Order of two Bloch levels at K in a hexagonal lattice with space group P6₃/mmc

A particle in the infinite continuum has H = −∇² + V, with

V = −0.2 C₁
C₁ = [sin x − sin y − sin(x − y)] sin z

The coordinates are the phases bᵢ·r of the cell's reciprocal basis, so ∇² = ∂x² + ∂x∂y + ∂y² + 0.5∂z², with energies in units of ħ²b₁²/2m. Reciprocal vectors G = (h, j, l) have integer entries, and |G|² = h² + hj + j² + 0.5l².

At Bloch vectors ±k, with k = (1/3, 1/3, 0), sector A is even under (x, y, z) → (−x, −x + y, z + π) and (x, y, −z + π), and odd under (−x + y, y, z). Sector B is even under (x, x − y, z) and (x, y, −z + π), and odd under (−x, −x + y, z + π). Bound their lowest levels, E_A and E_B, and Δ = E_B − E_A.

Bounds are rounded outwards (lower ones down, upper ones up). Percentages, and bounds on Δ for this V, come from the printed numbers.

Term by term V ≥ −(0.2×3) = −0.6, and subdividing the cell proves V ≥ v = −0.52.

Sector A has symmetrized waves of kinetic energy 1/3, 4/3, 7/3, …, of which 13 are needed.

function | kinetic energy t | mean square
f₁ = sin(2x/3 − y/3) − sin(x/3 − 2y/3) − sin(x/3 + y/3) | 1/3 | 3/2
f₂ = sin(4x/3 − 2y/3) − sin(2x/3 − 4y/3) − sin(2x/3 + 2y/3) | 4/3 | 3/2
f₃ = sin(5x/3 − 4y/3) + sin(5x/3 − y/3) − sin(4x/3 − 5y/3) − sin(4x/3 + y/3) − sin(x/3 − 5y/3) − sin(x/3 + 4y/3) | 7/3 | 3
f₄ = [sin(2x/3 − y/3) − sin(x/3 − 2y/3) − sin(x/3 + y/3)] cos 2z | 7/3 | 3/4
f₅ = [cos(5x/3 − 4y/3) − cos(5x/3 − y/3) − cos(4x/3 − 5y/3) + cos(4x/3 + y/3) + cos(x/3 − 5y/3) − cos(x/3 + 4y/3)] sin z | 17/6 | 3/2
f₆ = [sin(4x/3 − 2y/3) − sin(2x/3 − 4y/3) − sin(2x/3 + 2y/3)] cos 2z | 10/3 | 3/4
f₇ = sin(7x/3 − 5y/3) + sin(7x/3 − 2y/3) − sin(5x/3 − 7y/3) − sin(5x/3 + 2y/3) − sin(2x/3 − 7y/3) − sin(2x/3 + 5y/3) | 13/3 | 3
f₈ = [sin(5x/3 − 4y/3) + sin(5x/3 − y/3) − sin(4x/3 − 5y/3) − sin(4x/3 + y/3) − sin(x/3 − 5y/3) − sin(x/3 + 4y/3)] cos 2z | 13/3 | 3/2
f₉ = sin(8x/3 − 4y/3) − sin(4x/3 − 8y/3) − sin(4x/3 + 4y/3) | 16/3 | 3/2
f₁₀ = sin(8x/3 − 7y/3) + sin(8x/3 − y/3) − sin(7x/3 − 8y/3) − sin(7x/3 + y/3) − sin(x/3 − 8y/3) − sin(x/3 + 7y/3) | 19/3 | 3
f₁₁ = [sin(7x/3 − 5y/3) + sin(7x/3 − 2y/3) − sin(5x/3 − 7y/3) − sin(5x/3 + 2y/3) − sin(2x/3 − 7y/3) − sin(2x/3 + 5y/3)] cos 2z | 19/3 | 3/2
f₁₂ = [sin(8x/3 − 4y/3) − sin(4x/3 − 8y/3) − sin(4x/3 + 4y/3)] cos 2z | 22/3 | 3/4
f₁₃ = [sin(8x/3 − 7y/3) + sin(8x/3 − y/3) − sin(7x/3 − 8y/3) − sin(7x/3 + y/3) − sin(x/3 − 8y/3) − sin(x/3 + 7y/3)] cos 2z | 25/3 | 3/2

C₁f₁ = (1/2) f₅
Vf₁ = −0.1 f₅
C₁f₅ = (1/2) f₁ + (1/2) f₂ − (1/4) f₃ − (1/2) f₄ − (1/2) f₆ − (1/4) f₇ + (1/4) f₈ + (1/2) f₉ − (1/4) f₁₀ + (1/4) f₁₁ − (1/2) f₁₂ + (1/4) f₁₃
Vf₅ = −0.1 f₁ − 0.1 f₂ + 0.05 f₃ + 0.1 f₄ + 0.1 f₆ + 0.05 f₇ − 0.05 f₈ − 0.1 f₉ + 0.05 f₁₀ − 0.05 f₁₁ + 0.1 f₁₂ − 0.05 f₁₃

So f₁ has energy θ = 1/3, and squared couplings (after normalization) w₅ = 0.1² = 0.01. Orthogonal to f₁ and f₅, H ≥ t + v ≥ 4/3 − 0.52 = 61/75. So E = 0.3292 is a lower bound if the Schur complement of H − E on f₁ and f₅ is nonnegative. Each other function lowers that by at most the product of its couplings over t + v − E, which leaves 3/2 × [[a, b], [b, c]], with
a = 31/7500
c = 18781/7500 − 0.01/(3631/7500) − 0.01/(11131/7500) − 0.005/(18631/7500) − 0.0075/(26131/7500) − 0.01/(33631/7500) − 0.0075/(41131/7500) − 0.005/(48631/7500) − 0.0025/(56131/7500) ≥ 2.46787
b = −0.1
As a > 0 and ac ≥ b², E_A ≥ 0.3292. From above, f₁ + u f₅ has energy (1/3 − 0.2 u + (17/6) u²)/(1 + u²), and u = 0.04 gives E_A ≤ 0.3294.

Sector B starts at t = 1/3, 5/6, 5/6, …, of which twelve are needed.

function | t | mean square
g₁ = sin(2x/3 − y/3) + sin(x/3 + y/3) | 1/3 | 1
g₂ = cos(2x/3 − y/3) sin z + cos(x/3 + y/3) sin z | 5/6 | 1/2
g₃ = cos(x/3 − 2y/3) sin z | 5/6 | 1/4
g₄ = sin(4x/3 − 2y/3) + sin(2x/3 + 2y/3) | 4/3 | 1
g₅ = cos(4x/3 − 2y/3) sin z + cos(2x/3 + 2y/3) sin z | 11/6 | 1/2
g₆ = cos(2x/3 − 4y/3) sin z | 11/6 | 1/4
g₇ = sin(4x/3 − 5y/3) − sin(x/3 − 5y/3) | 7/3 | 1
g₈ = sin(2x/3 − y/3) cos 2z + sin(x/3 + y/3) cos 2z | 7/3 | 1/2
g₉ = cos(5x/3 − y/3) sin z + cos(4x/3 + y/3) sin z | 17/6 | 1/2
g₁₀ = cos(5x/3 − 4y/3) sin z + cos(x/3 + 4y/3) sin z | 17/6 | 1/2
g₁₁ = sin(4x/3 − 2y/3) cos 2z + sin(2x/3 + 2y/3) cos 2z | 10/3 | 1/2
g₁₂ = sin(4x/3 − 5y/3) cos 2z − sin(x/3 − 5y/3) cos 2z | 13/3 | 1/2

C₁g₁ = (1/2) g₂ − g₃ + (1/2) g₅ − g₆ − (1/2) g₉ + (1/2) g₁₀
Vg₁ = −0.1 g₂ + 0.2 g₃ − 0.1 g₅ + 0.2 g₆ + 0.1 g₉ − 0.1 g₁₀
C₁g₃ = −(1/4) g₁ + (1/4) g₄ − (1/4) g₇ + (1/4) g₈ − (1/4) g₁₁ + (1/4) g₁₂
Vg₃ = 0.05 g₁ − 0.05 g₄ + 0.05 g₇ − 0.05 g₈ + 0.05 g₁₁ − 0.05 g₁₂

Here θ = 1/3, and w₂ = 0.1²/2 = 0.005, w₃ = 0.2²/4 = 0.01, w₅ = 0.1²/2 = 0.005, w₆ = 0.2²/4 = 0.01, w₉ = 0.1²/2 = 0.005 and w₁₀ = 0.1²/2 = 0.005. Keeping g₁ and g₃, with E = 0.234 below 5/6 − 0.52:
a = 149/1500 − 0.005/(119/1500) − 0.015/(1619/1500) − 0.01/(3119/1500) ≥ 0.0176
c = 899/6000 − 0.0025/(869/1500) − 0.00375/(2369/1500) − 0.00125/(3869/1500) − 0.00125/(5369/1500) ≥ 0.1423
b = 0.05
As a > 0 and ac ≥ b², E_B ≥ 0.234. From above, g₁ + u g₃ has energy (1/3 + 0.1 u + (5/24) u²)/(1 + 0.25 u²), and u = −0.39 gives E_B ≤ 0.315.

So far −0.0954 ≤ Δ ≤ −0.0142, which already puts B lower. Now let P project on a sector's n functions of least kinetic energy, listed above or not. Ritz's upper bound ignores the rest. Schur's lower bound keeps the couplings to them, but lowers V to −0.52 among them. Aronszajn's lowers W = V + 0.52 ≥ 0 to WP(PWP)⁻¹PW, and also bounds the second level, which Temple's inequality needs.

sector | n | Ritz (upper) | Schur | Aronszajn | Temple | (upper − best lower)/splitting | time
A | 1 | 0.3334 | 0.3282 | 0.3283 | 0.3124 | 13% | 4 ms
A | 4 | 0.3334 | 0.3282 | 0.3284 | 0.3232 | 13% | 4 ms
A | 9 | 0.3293101 | 0.3293023 | 0.3293024 | 0.3292692 | 0.020% | 4 ms
A | 21 | 0.32930307 | 0.32930306 | 0.32930306 | 0.32930301 | 2.5×10⁻⁵% | 5 ms
B | 1 | 0.34 | 0.19 | 0.20 | no bound | 356% | 5 ms
B | 3 | 0.305 | 0.284 | 0.285 | 0.243 | 51% | 7 ms
B | 10 | 0.2943 | 0.2890 | 0.2891 | 0.2735 | 13% | 5 ms
B | 25 | 0.290044 | 0.290024 | 0.290025 | 0.289855 | 0.048% | 7 ms
B | 57 | 0.29002639 | 0.29002635 | 0.29002635 | 0.29002572 | 0.00010% | 11 ms

Hence −0.03927672 ≤ Δ ≤ −0.03927667, and B is lower. Among all the levels at this k (uncertified), E_A is band 3 and E_B is shared by bands 1 and 2.

First-order perturbation theory gives Δ = 0, missing the splitting. Second order gives 1/3 − 0.01/2.5 ≈ 0.3293333 for A, which is provably too high, by about 0.077% of |Δ|. For B it gives 1/3 − 0.015/0.5 − 0.015/1.5 − 0.01/2.5 ≈ 0.2893333, which is provably too low, by about 1.8% of |Δ|.

With λV in place of V, the two unrounded second-order sums predict Δ ≈ −0.04 λ².

λ | predicted | certified Δ
−1 | −0.0400 | [−0.0393, −0.0392]
0.25 | −0.00250 | [−0.00250, −0.00249]
0.5 | −0.0100 | [−0.00996, −0.00995]
1 | −0.0400 | [−0.0393, −0.0392]
2 | −0.160 | [−0.150, −0.149]
4 | −0.640 | [−0.507, −0.506]